Frustrating spins 2 on a ring of 6 with second-neighbour bonds

All 6 sites have spin s = 2. H = Σ J Sᵢ·Sⱼ over 12 bonds:
J = 4 on 1–5, 2–4, 2–6, 3–5
J = 1 on 1–2, 2–3, 4–5, 5–6
J = x on 1–3, 1–6, 3–4, 4–6
As x rises from 0, bound the first point x* at which the ground state's total spin changes.

Bounds are rounded outwards (lower ones down, upper ones up), and the intercepts and slopes of the states' lines are rounded up. Percentages come from the printed bounds.

Write H = A + xB. For x ≤ 0, Lieb–Mattis applies to the sublattices {1,3,4,6} and {2,5}, of spins 4×2 = 8 and 2×2 = 4, so S = 4. Let E be the lowest energy with S = 4, and F that of the other 12 sectors. Certified diagonalization (<0.1 s) gives, at x = 0:
S | multiplets | energy ≥ | slope ⟨B⟩ ≤
0 | 65 | −68.919 | 0.884
1 | 180 | −73.582 | 3.716
2 | 260 | −79.571 | 7.142
3 | 295 | −86.102 | 11.082
4 | 285 | −92.947 | 15.535
5 | 240 | −79.923 | 15.638
6 | 180 | −64.435 | 15.709
7 | 120 | −46.459 | 15.778
The 5 sectors left out have energy ≥ −26.018.

Split B into solvable pieces, with S(…) summing spins:
  S(1,4)·S(3,6) ≥ −4×(4 + 1) = −20
So B ≥ −20. By Weyl, F ≥ −86.102 − 20x while E's state at x = 0 gives E ≤ −92.946 + 15.535x, so x* ≥ 6.844/35.535 ≥ 0.192.

E and F are concave, so they lie above their chords and below their states' lines ⟨A⟩ + x⟨B⟩. The spin holds while one of E's lines is under F's chords, and has changed once one of F's lines is under E's chords. A coarse scan first finds the spin changed at x = 1.5, so start there.
x = 1.5: E ≥ −69.903 with line −92.572 + 15.114x, and F ≥ −71.922 (S = 2) with line −73.39 + 0.98x.
  −92.572 + 15.114x minus F's chord is −6.47 at 0 and 2.021 at 1.5, so x* ≥ 1.5×6.47/8.491 ≥ 1.14.
  −73.39 + 0.98x minus E's chord is 19.557 at 0 and −2.017 at 1.5, so x* ≤ 1.5×19.557/21.574 ≤ 1.36.
x = 1.3: E ≥ −72.935 with line −92.697 + 15.203x, and F ≥ −73.024 (S = 3) with line −82.673 + 7.423x.
  −92.697 + 15.203x minus F's chord is −6.595 at 0 and 0.0909 at 1.3, so x* ≥ 1.3×6.595/6.6859 ≥ 1.2823.
  −82.673 + 7.423x minus E's chord is 10.274 at 0 and −0.0881 at 1.3, so x* ≤ 1.3×10.274/10.3621 ≤ 1.2890.
x = 1.285: E ≥ −73.1627 with line −92.7049 + 15.2081x, and F ≥ −73.1353 (S = 3) with line −82.6779 + 7.4263x.
  [0, 1.285] is safe: at worst, at 1.285, −73.162 < −73.136.
  −92.7049 + 15.2081x minus F's chord is −0.0271915 at 1.285 and 0.08963 at 1.3, so x* ≥ 1.285 + 0.015×0.0271915/0.1168215 ≥ 1.2884.
  −82.6779 + 7.4263x minus E's chord is 0.0275955 at 1.285 and −0.08871 at 1.3, so x* ≤ 1.285 + 0.015×0.0275955/0.1163055 ≤ 1.2886.

So 1.2884 ≤ x* ≤ 1.2886. The width is 0.016% of the lower end, and Weyl's bound reached 15% of that end. To first order in x, S = 3 would cross at (−86.102 + 92.947)/(15.535 − 11.082) ≈ 1.54. Classical spins start to cant near 1.25. Further diagonalization finds a ground state with S = 3 at x = 1.3; S = 2 at x = 1.5; S = 0 at x = 2 and 3; S = 2 at x = 5; S = 0 at x = 10.